Two-sided bounds for a Dirac particle in the Pöschl–Teller well

In the continuum in three dimensions (ħ = c = 1, unit mass), the radial Dirac equations are G′ + κG/r = (1 + E − V)F and F′ − κF/r = (1 − E + V)G, with V = −1.2 sech²(0.1r). Bound the lowest level above −1 for κ = −3 (3d5/2), κ = 2 (3d3/2) and κ = −4 (4f7/2). Errors are relative to the binding energy 1 − E.

Bounds are rounded outwards (lower ones down, upper ones up). Errors come from the printed numbers.

Eliminating F shows that Q = ∫[(G′ + κG/r)²/(1 + E − V) + (1 − E + V)G²] dr vanishes on an eigenfunction. Its denominator is positive for E > −1, as V ≤ 0. Completing the square with any guess y(r) for −F/G gives Q ≥ ∫(1 + y²)(L − E)G² dr, where L = V + (1 − y² + y′ − 2κy/r)/(1 + y²). So E ≥ inf L. Since Q falls as E rises, any G with Q < 0 at a trial energy under 1 puts a level below it (Talman's minimax). Averages are taken in G². From a simple start, and with coefficients from convex optimization, each step adds the term that does best and can be rounded and proved in interval arithmetic, with near ties going to the shorter formula. A few of the others, picked by rank, are compared with it, using unrounded and uncertified optima. The tables give L at a few radii, the lower bound's error, and the time to round and prove it. Errors are measured from the middle of a validated node count's interval.

Take κ = −3 (3d5/2).
1. With y = 0.3, L = V + (0.91 + 1.8/r)/1.09 ≥ 0.215, tightest at r ≈ 4.5.
2. Adding r/(400 + r²) removes 95% of the error. That gain would be 94% as large with r e^(−0.5r) and 34% with 1/(20 + r). The constant drops out. With y = 27.6r/(400 + r²), y′ + 6y/r = 138(560 + r²)/(400 + r²)² and L ≥ 0.2697, tightest at r ≈ 4.8.
3. Adding r/(100 + r²) removes 86% of the error. That gain would be 98% as large with r/√(100 + r²) and under 1% with a constant. With y = 32.4r/(400 + r²) − 1.35r/(100 + r²), y′ + 6y/r = 162(560 + r²)/(400 + r²)² − 6.75(140 + r²)/(100 + r²)² and L ≥ 0.27237, tightest at r ≈ 5.5.
4. Adding r/√(25 + r²) removes 86% of the error. That gain would be 97% as large with r/(25 + r²) and 76% with 1/(20 + r). With y = 33.7r/(400 + r²) − 2.3r/(100 + r²) + 0.0324r/√(25 + r²), y′ + 6y/r = 168.5(560 + r²)/(400 + r²)² − 11.5(140 + r²)/(100 + r²)² + 0.0324(175 + 6r²)/(25 + r²)^(3/2) and L ≥ 0.272744, tightest at r ≈ 3.8 and 6.5.
A node count gives 0.27280282 < E < 0.27280283.
step | L(2) | L(3.4) | L(4.8) | L(6.3) | L(9) | error | time
1 | 0.507 | 0.249 | 0.218 | 0.271 | 0.434 | 7.9% | 20 ms
2 | 0.2782 | 0.2725 | 0.2698 | 0.2734 | 0.2965 | 0.43% | 70 ms
3 | 0.27283 | 0.27286 | 0.27248 | 0.27259 | 0.27780 | 0.060% | 0.1 s
4 | 0.273204 | 0.272762 | 0.272771 | 0.272746 | 0.273689 | 0.0081% | 0.3 s
G = r³ e^(−0.71r) has ⟨V⟩ ≈ −0.94031 and ⟨0.71²/(1.288 − V)⟩ ≈ 0.22741, whose sum is below −0.712, so E ≤ 0.288 (2.1%). G = r³ e^(−1.37√(r² + 64)) has ⟨V⟩ ≈ −0.954673303 and ⟨(1.37r/√(64 + r²))²/(1.272808 − V)⟩ ≈ 0.227480919, whose sum is below −0.727192, so E ≤ 0.272808 (0.00071%). The Schrödinger equation gives about 0.2895, rest mass included, which these bounds exclude even without the node count.

Take κ = 2 (3d3/2).
1. With y = −2.07/r + 0.26, y′ − 4y/r = 10.35/r² − 1.04/r and L ≥ 0.205, tightest at r ≈ 4.5.
2. Adding r/(400 + r²) removes 98% of the error. That gain would be 98% as large with r e^(−0.05r). With y = −1.96/r − 0.048 + 26.8r/(400 + r²), y′ − 4y/r = 9.8/r² + 0.192/r − 134(240 + r²)/(400 + r²)² and L ≥ 0.25556, tightest at r ≈ 2.9 and 5.7.
3. Adding r e^(−0.5r) removes 86% of the error. That gain would be 94% as large with r/(100 + r²). With y = −1.95/r − 0.135 + 31.563r/(400 + r²) + 0.07154r e^(−0.5r), y′ − 4y/r = 9.75/r² + 0.54/r − 157.815(240 + r²)/(400 + r²)² − 0.03577(6 + r)e^(−0.5r) and L ≥ 0.25638, tightest at r ≈ 4.0 and 6.4.
A node count gives 0.25651418 < E < 0.25651419.
step | L(2) | L(3.2) | L(4.6) | L(6.2) | L(8) | error | time
1 | 0.388 | 0.251 | 0.206 | 0.255 | 0.361 | 6.9% | 80 ms
2 | 0.25886 | 0.25568 | 0.25606 | 0.25584 | 0.26181 | 0.13% | 0.2 s
3 | 0.25641 | 0.25647 | 0.25641 | 0.25639 | 0.25730 | 0.018% | 0.4 s
G = r³ e^(−0.71r) has ⟨V⟩ ≈ −0.94031 and ⟨(5/r − 0.71)²/(1.272 − V)⟩ ≈ 0.21152, whose sum is below −0.728, so E ≤ 0.272 (2.1%). G = r³ e^(−1.37√(r² + 64)) has ⟨V⟩ ≈ −0.954673303 and ⟨(5/r − 1.37r/√(64 + r²))²/(1.256519 − V)⟩ ≈ 0.211191842, whose sum is below −0.743481, so E ≤ 0.256519 (0.00065%).

Take κ = −4 (4f7/2).
1. With y = 0.34, L = V + (0.8844 + 2.72/r)/1.1156 ≥ 0.335, tightest at r ≈ 5.3.
2. Adding r/(400 + r²) removes 94% of the error. That gain would be 92% as large with r e^(−0.5r). The constant drops out. With y = 26.8r/(400 + r²), y′ + 8y/r = 26.8(3600 + 7r²)/(400 + r²)² and L ≥ 0.3844, tightest at r ≈ 5.6.
3. Adding r/(100 + r²) removes 86% of the error. That gain would be 97% as large with r/√(100 + r²). With y = 30.7r/(400 + r²) − 1.153r/(100 + r²), y′ + 8y/r = 30.7(3600 + 7r²)/(400 + r²)² − 1.153(900 + 7r²)/(100 + r²)² and L ≥ 0.38692, tightest at r ≈ 6.2.
A node count gives 0.38733221 < E < 0.38733222.
step | L(3) | L(4.1) | L(5.5) | L(7.2) | L(10) | error | time
1 | 0.507 | 0.369 | 0.337 | 0.388 | 0.533 | 8.5% | 20 ms
2 | 0.3924 | 0.3874 | 0.3844 | 0.3882 | 0.4078 | 0.48% | 50 ms
3 | 0.38760 | 0.38748 | 0.38703 | 0.38718 | 0.39131 | 0.067% | 0.2 s
G = r⁴ e^(−0.79r) has ⟨V⟩ ≈ −0.87702 and ⟨0.79²/(1.399 − V)⟩ ≈ 0.27570, whose sum is below −0.601, so E ≤ 0.399 (1.9%). G = r⁴ e^(−1.38√(r² + 64)) has ⟨V⟩ ≈ −0.888753240 and ⟨(1.38r/√(64 + r²))²/(1.387341 − V)⟩ ≈ 0.276093170, whose sum is below −0.612659, so E ≤ 0.387341 (0.0014%).

Without the node counts, the best bounds above put E(2) − E(−3) between −0.01643 and −0.01622, which fixes the sign of this spin–orbit splitting, and E(−4) − E(2) between 0.13040 and 0.13097.